How low can the energy of RuO₄ go?

76 nonrelativistic electrons move in the continuum among 5 fixed point nuclei: one of charge 44 and four of charge 8. All Coulomb terms are included. E is the infimum of the ground-state energy, in hartrees, over all positions of the nuclei. Bound it by hand.

Final and intermediate bounds are rounded outwards (lower ones down, upper ones up) unless marked ≈, with the constant K rounded down. Gaps come from the printed bounds.

1. The united atom. Drop every repulsion, and give a nucleus of charge Z the share Z/76 of the kinetic energy. The Hamiltonian becomes an average of bare atoms of charge 76, whose shells fill as 2, 8, 18, 32, 16:
E ≥ −2888·(2 + 8/4 + 18/9 + 32/16 + 16/25) ≥ −24960.

2. The nearest nucleus. The potential is linear in each nuclear charge, so at worst each is 0 or 44. By Baxter's inequality the whole potential energy is at least −Σ 89/dᵢ, where dᵢ is electron i's distance from the nearest nucleus. The kinetic energy at density ρ is at least K∫ρ^(5/3) (Lieb–Thirring), with K = 2.23 (Frank, Hundertmark, Jex and Nam), and Kρ^(5/3) − Wρ ≥ −cW₊^(5/2) with c = 0.4(0.6/K)^(3/2). Here c ≤ 0.0559. For W = 89/d − 89/0.14, ∫W₊^(5/2) ≤ 5·(5π²/4)·89^(5/2)·√0.14 ≤ 1725000, so
E ≥ −0.0559·1725000 − 76·89/0.14 ≥ −144750.

3. Teller's theorem. By Lieb and Oxford, Σ 1/rᵢⱼ averages at least the Hartree energy D less 1.68∫ρ^(4/3). Since 1.68ρ^(4/3) ≤ 0.12ρ^(5/3) + 0.84²ρ/0.12, that costs 0.84²·76/0.12 ≤ 446.9 and leaves K = 2.11, with c ≤ 0.0607. What remains is a Thomas–Fermi functional, in which atoms never bind, so each nucleus can be treated alone. The tangent to D at a cloud that screens Z/r to W = Z/(r(1 + ar)²) costs 0.4Z²a, and ∫W^(5/2) = (35π²/32)Z^(5/2)/√a.
Ru, with a = 3.1: 0.4·44²·3.1 + 0.0607·(35π²/32)·44^(5/2)/√3.1 ≤ 7180
O, with a = 1.8: 0.4·8²·1.8 + 0.0607·(35π²/32)·8^(5/2)/√1.8 ≤ 134.5
So E ≥ −7180 − 4·134.5 − 446.9 ≥ −8170.

4. Separate atoms as the trial state. For this bound, take the fillings 1s² 2p⁶ 2s² 3d¹⁰ 3s² 3p⁶ 4f¹⁴ 4s² and 1s² 2p⁶, which needn't be the atom's own. Average over determinants and drop exchange. By Newton's theorem each pair repels by at most ⟨1/r⟩ of its later member, so each subshell sees a point charge Z* and can be hydrogenic. Within a nodeless one there is a further factor 1 − C(4n, 2n)/16ⁿ, at most 5/8 for 1s, 0.73 for 2p, 0.78 for 3d and 0.81 for 4f. Some combination of hydrogenic 1s, 2s, 3s and 4s is orthogonal to the 1s, 2s and 3s already chosen, and serves as 4s with energy at most −Z*²/32; likewise for 2s, 3s and 3p.
Ru 1s²: Z* = 44 − 5/16 = 43.6875, energy −2·43.6875²/2 ≤ −1908
Ru 2p⁶: Z* = 44 − 2 − 2.5·0.73 = 40.175, energy −6·40.175²/8 ≤ −1210
Ru 2s²: Z* = 44 − 8 − 0.5 = 35.5, energy −2·35.5²/8 ≤ −315
Ru 3d¹⁰: Z* = 44 − 10 − 4.5·0.78 = 30.49, energy −10·30.49²/18 ≤ −516
Ru 3s²: Z* = 44 − 20 − 0.5 = 23.5, energy −2·23.5²/18 ≤ −61
Ru 3p⁶: Z* = 44 − 22 − 2.5 = 19.5, energy −6·19.5²/18 ≤ −126
Ru 4f¹⁴: Z* = 44 − 28 − 6.5·0.81 = 10.735, energy −14·10.735²/32 ≤ −50
Ru 4s²: Z* = 44 − 42 − 0.5 = 1.5, energy −2·1.5²/32 ≤ −0.14
O 1s²: Z* = 8 − 5/16 = 7.6875, energy −2·7.6875²/2 ≤ −59.09
O 2p⁶: Z* = 8 − 2 − 2.5·0.73 = 4.175, energy −6·4.175²/8 ≤ −13.07
Adding the atoms, E ≤ −4186.14 − 4·72.16 ≤ −4470.

Result: −8170 ≤ E ≤ −4470. Relative to the trial state's total binding, 4470, the gaps are 458% (united atom), 3138% (Baxter and Lieb–Thirring) and 82.8% (Teller). Step 1 isn't extensive: for 4 copies of RuO₄ the united atom gives −46208·(2 + 8/4 + 18/9 + 32/16 + 50/25 + 72/36 + 98/49 + 24/64) ≈ −664200, below step 2's −579000.